Density-matrix bounds for triplet ozone (O₃) as the O1–O2 bond stretches, (6e, 6o)

The model geometry, chosen for the triplet, is C2v, with these bond lengths in Å: O1–O2, O2–O3 1.27. Angle: O1–O2–O3 131°. From there O1–O2 is set to r = 1.1, 1.27, 1.5, 1.8, 2.2, 2.5 and 3.2 Å, the pieces moving rigidly. At each point H is the Coulomb Hamiltonian of 6 electrons in the 6 natural orbitals of a ³A″ CASSCF/cc-pVDZ solution, with 9 inner orbitals (7 a′, 2 a″) kept full. This finite model is defined by its integrals in double precision, and its lower bounds say nothing about the continuum.

Orbitals at 1.27 Å (Cs labels; main atomic weights):
1 (a′): σ(O2–O3); O2 2p 47%, O3 2p 43%
2 (a′): σ(O1–O2); O2 2p 48%, O1 2p 47%
3 (a′): O1 2p
4 (a″): π*(O2–O3); O3 2p 80%, O2 2p 18%
5 (a′): σ*(O–O); O1 2p 28%, O3 2p 22%, O2 2p 21%
6 (a′): σ*(O–O); O2 2p 45%, O3 2p 24%

E(r) is H's lowest triplet eigenvalue, in millihartree (mEh) from −224.289 hartree. The correlation energy will mean its depth below Φ, the high-spin determinant of these orbitals with most weight in that state. How do the lower bounds hold up along this path, and what do they prove about its shape?

Energy bounds are rounded outwards (lower ones down, upper ones up). The gaps and percentages that follow come from the printed numbers, and are rounded up where marked ≤.

⟨H⟩ is linear in the one- and two-electron density matrices (the moments), so its minimum under conditions that every state obeys is a lower bound, here certified in interval arithmetic. The minimizing moments are called the optimum. With annihilators a, occupations n = a†a and their total N, ⟨B†B⟩ ≥ 0 for any linear combination B of monomials aa (D), a†a† (Q) or a†a (G). For aaa (T1) or a†aa (T2), the three-electron terms cancel in ⟨B†B + BB†⟩ ≥ 0. With S_z = S = 1, the sum rules are ⟨X(N↑ − 4)⟩ = ⟨X(N↓ − 2)⟩ = ⟨XS₊⟩ = 0 for X = 1 or a†a.

Full CI gives the trial state Ψ (³A″), which is numerically exact, so the gaps below are the lower bounds' own slack.
r | natural occupations | weight of Φ | correlation energy | E ≤
1.1 Å | 1.98 1.97 1.00 1.00 0.03 0.02 | 0.97 | 60.4 | −4.328
1.27 Å | 1.96 1.96 1.00 1.00 0.04 0.03 | 0.96 | 74.8 | −74.431
1.5 Å | 1.96 1.88 1.00 1.00 0.12 0.03 | 0.92 | 98.9 | −95.688
1.8 Å | 1.96 1.60 1.00 1.00 0.40 0.04 | 0.75 | 157 | −105.519
2.2 Å | 1.97 1.21 1.00 1.00 0.79 0.03 | 0.42 | 243 | −120.880
2.5 Å | 1.97 1.10 1.00 1.00 0.90 0.03 | 0.32 | 287 | −125.603
3.2 Å | 1.97 1.03 1.00 1.00 0.97 0.03 | 0.26 | 346 | −127.434
At 2.2 Å, 2.5 Å and 3.2 Å, Φ is a poor reference. It may lie well above the Hartree–Fock determinant, which would make the relative gaps there look smaller.

Lower bounds, with each gap as a share of the correlation energy:
r | DQ | DQG | DQG+T1 | DQG+T1+T2
1.1 Å | −121.1 (193%) | −6.68 (3.9%) | −4.695 (0.61%) | −4.362 (0.056%)
1.27 Å | −282 (277%) | −77.81 (4.5%) | −74.976 (0.73%) | −74.467 (0.048%)
1.5 Å | −498 (407%) | −99.59 (3.9%) | −96.416 (0.74%) | −95.733 (0.046%)
1.8 Å | −666 (357%) | −108.72 (2.0%) | −106.089 (0.36%) | −105.558 (0.025%)
2.2 Å | −765 (265%) | −122.96 (0.86%) | −121.136 (0.11%) | −120.896 (0.0066%)
2.5 Å | −808 (238%) | −127.512 (0.67%) | −125.755 (0.053%) | −125.610 (0.0024%)
3.2 Å | −875 (216%) | −129.210 (0.51%) | −127.511 (0.022%) | −127.436 (≤ 0.00058%)
mean seconds | 0.2 | 0.3 | 0.6 | 3.3

Next is the DQG optimum, uncertified. An eigenvalue is the least value of a condition's mean square over B with coefficients of norm 1 (– if above −10⁻⁵).
r | DQG gap | largest difference from Ψ's occupations | T1 eigenvalue | T2 eigenvalue | gap closed by T1
1.1 Å | 2.352 | 0.0020 | −0.0019 | −0.0033 | 84%
1.27 Å | 3.379 | 0.0044 | −0.0031 | −0.0055 | 84%
1.5 Å | 3.902 | 0.0054 | −0.0057 | −0.0080 | 81%
1.8 Å | 3.201 | 0.0037 | −0.0087 | −0.012 | 82%
2.2 Å | 2.08 | 0.0037 | −0.012 | −0.015 | 88%
2.5 Å | 1.909 | 0.0038 | −0.012 | −0.014 | 92%
3.2 Å | 1.776 | 0.0037 | −0.011 | −0.013 | 96%

At 1.27 Å, Ψ has the leading weights |221100⟩ 0.961, |201120⟩ 0.0090, |021111⟩ 0.0045 (digits are occupations of that point's natural orbitals, in order). The DQG optimum violates T1, for example on orbitals 1 [σ(O2–O3)], 2 [σ(O1–O2)] and 5, 6 [σ*(O–O)]. Take B₁ = a₆↓a₂↓a₂↑ and B₂ = a₅↓a₂↑a₁↓ (braces are anticommutators).
rounded mean of | Ψ | DQG
{B₁†, B₁} = n₂↑n₂↓n₆↓ + (1−n₂↑)(1−n₂↓)(1−n₆↓) = 1 − n₂↑ − n₂↓ − n₆↓ + n₂↑n₂↓ + n₂↑n₆↓ + n₂↓n₆↓ | 0.0197 | 0.0199
{B₂†, B₂} = n₁↓n₂↑n₅↓ + (1−n₁↓)(1−n₂↑)(1−n₅↓) | 0.0034 | 0.0021
{B₁†, B₂} = −[n₂↑ + (1−n₂↑)]a†₂↓a†₆↓a₅↓a₁↓ = −a†₂↓a†₆↓a₅↓a₁↓ | −0.0065 | −0.0073
In the last column the cross term's size exceeds the Cauchy–Schwarz limit √(0.0199×0.0021) = 0.0065. For B = B₁ + 3B₂, ⟨B†B + BB†⟩ = 0.0199 + 9×0.0021 − 6×0.0073 = −0.0050, against 0.0113 in Ψ. Alone, this 2×2 block gains next to nothing.

That optimum also violates T2, for example on orbitals 1 [σ(O2–O3)] and 4 [π*(O2–O3)]. For B = a†₁↑a₄↓a₄↑, {B†, B} = (1−n₁↑)n₄↑n₄↓ + n₁↑(1−n₄↑)(1−n₄↓) = n₁↑ − n₁↑n₄↑ − n₁↑n₄↓ + n₄↑n₄↓ has the rounded mean 0.0000 in Ψ, but −0.0002 in that optimum. Alone, this inequality gains next to nothing.

At 1.5 Å, where the DQG gap is largest in mEh, Ψ has the leading weights |221100⟩ 0.920, |201120⟩ 0.050, |021102⟩ 0.012. The DQG optimum violates T1, for example on orbitals 1 [σ(O2–O3)], 2 [σ(O1–O2)], 3 [O1 2p], 5 [σ*(O1–O2)] and 6 [σ*(O2–O3)]. Take B₁ = a₆↑a₃↓a₂↑ and B₂ = a₆↑a₅↑a₁↓.
rounded mean of | Ψ | DQG
{B₁†, B₁} = n₂↑n₃↓n₆↑ + (1−n₂↑)(1−n₃↓)(1−n₆↑) = 1 − n₂↑ − n₃↓ − n₆↑ + n₂↑n₃↓ + n₂↑n₆↑ + n₃↓n₆↑ | 0.0523 | 0.0547
{B₂†, B₂} = n₁↓n₅↑n₆↑ + (1−n₁↓)(1−n₅↑)(1−n₆↑) | 0.0013 | −0.0002
{B₁†, B₂} = [n₆↑ + (1−n₆↑)]a†₂↑a†₃↓a₅↑a₁↓ = a†₂↑a†₃↓a₅↑a₁↓ | −0.0049 | −0.0074
The last column's −0.0002 for B₂ is already impossible, and the cross term makes it worse. For B = B₁ + 5B₂, ⟨B†B + BB†⟩ = 0.0547 − 25×0.0002 − 10×0.0074 = −0.0243, against 0.0358 in Ψ. Alone, this 2×2 block gains next to nothing.

That optimum also violates T2, for example on orbitals 2 [σ(O1–O2)], 3 [O1 2p] and 6 [σ*(O2–O3)]. Take B₁ = a†₆↑a₃↓a₂↑ and B₂ = a†₆↑a₃↓a₃↑.
rounded mean of | Ψ | DQG
{B₁†, B₁} = n₂↑n₃↓(1−n₆↑) + (1−n₂↑)(1−n₃↓)n₆↑ = n₆↑ + n₂↑n₃↓ − n₂↑n₆↑ − n₃↓n₆↑ | 0.0070 | 0.0074
{B₂†, B₂} = n₃↑n₃↓(1−n₆↑) + (1−n₃↑)(1−n₃↓)n₆↑ | 0.0032 | 0.0010
{B₁†, B₂} = [n₃↓(1−n₆↑) − (1−n₃↓)n₆↑]a†₂↑a₃↑ = (n₃↓ − n₆↑)a†₂↑a₃↑ | −0.0026 | −0.0039
In the last column the cross term's size exceeds the Cauchy–Schwarz limit √(0.0074×0.0010) = 0.0027. For B = B₁ + 2B₂, ⟨B†B + BB†⟩ = 0.0074 + 4×0.0010 − 4×0.0039 = −0.0042, against 0.0094 in Ψ. Alone, this 2×2 block gains next to nothing.

At 3.2 Å, Ψ has the leading weights |211110⟩ 0.488, |221100⟩ 0.259, |201120⟩ 0.235. The DQG optimum violates T2, for example on orbitals 1 [σ(O2–O3)], 2 [σ(O1–O2)], 5 [σ*(O1–O2)] and 6 [σ*(O2–O3)]. Take B₁ = a†₂↓a₆↓a₁↓ and B₂ = a†₅↑a₆↑a₁↓.
rounded mean of | Ψ | DQG
{B₁†, B₁} = n₁↓(1−n₂↓)n₆↓ + (1−n₁↓)n₂↓(1−n₆↓) = n₂↓ − n₁↓n₂↓ + n₁↓n₆↓ − n₂↓n₆↓ | 0.000 | 0.000
{B₂†, B₂} = n₁↓(1−n₅↑)n₆↑ + (1−n₁↓)n₅↑(1−n₆↑) | 0.000 | 0.000
{B₁†, B₂} = −[n₁↓ + (1−n₁↓)]a†₅↑a†₆↓a₆↑a₂↓ = −a†₅↑a†₆↓a₆↑a₂↓ | 0.000 | 0.008
In the last column B₁ has a mean square of about zero, which by Cauchy–Schwarz leaves no room for such a cross term. For B = B₁ − B₂, ⟨B†B + BB†⟩ = 0.000 + 0.000 − 2×0.008 = −0.016, against 0.000 in Ψ. Alone, this 2×2 block, the better of two tried, gives E ≥ −128.476, closing 41% of the gap.

One point's lower bound and another's upper bound enclose E(1.27 Å) − E(3.2 Å), which the trial energies put at 53.003.
conditions | at least | at most | width over that
DQG | −77.81 − (−127.434) = 49.624 | −74.431 − (−129.210) = 54.779 | 9.7%
DQG+T1 | −74.976 − (−127.434) = 52.458 | −74.431 − (−127.511) = 53.08 | 1.2%
DQG+T1+T2 | −74.467 − (−127.434) = 52.967 | −74.431 − (−127.436) = 53.005 | 0.072%
DQG+T1 proves that 3.2 Å is the lowest of these points in this orbital space, whereas DQG cannot rule out 2.5 Å. That order need not hold for the real molecule.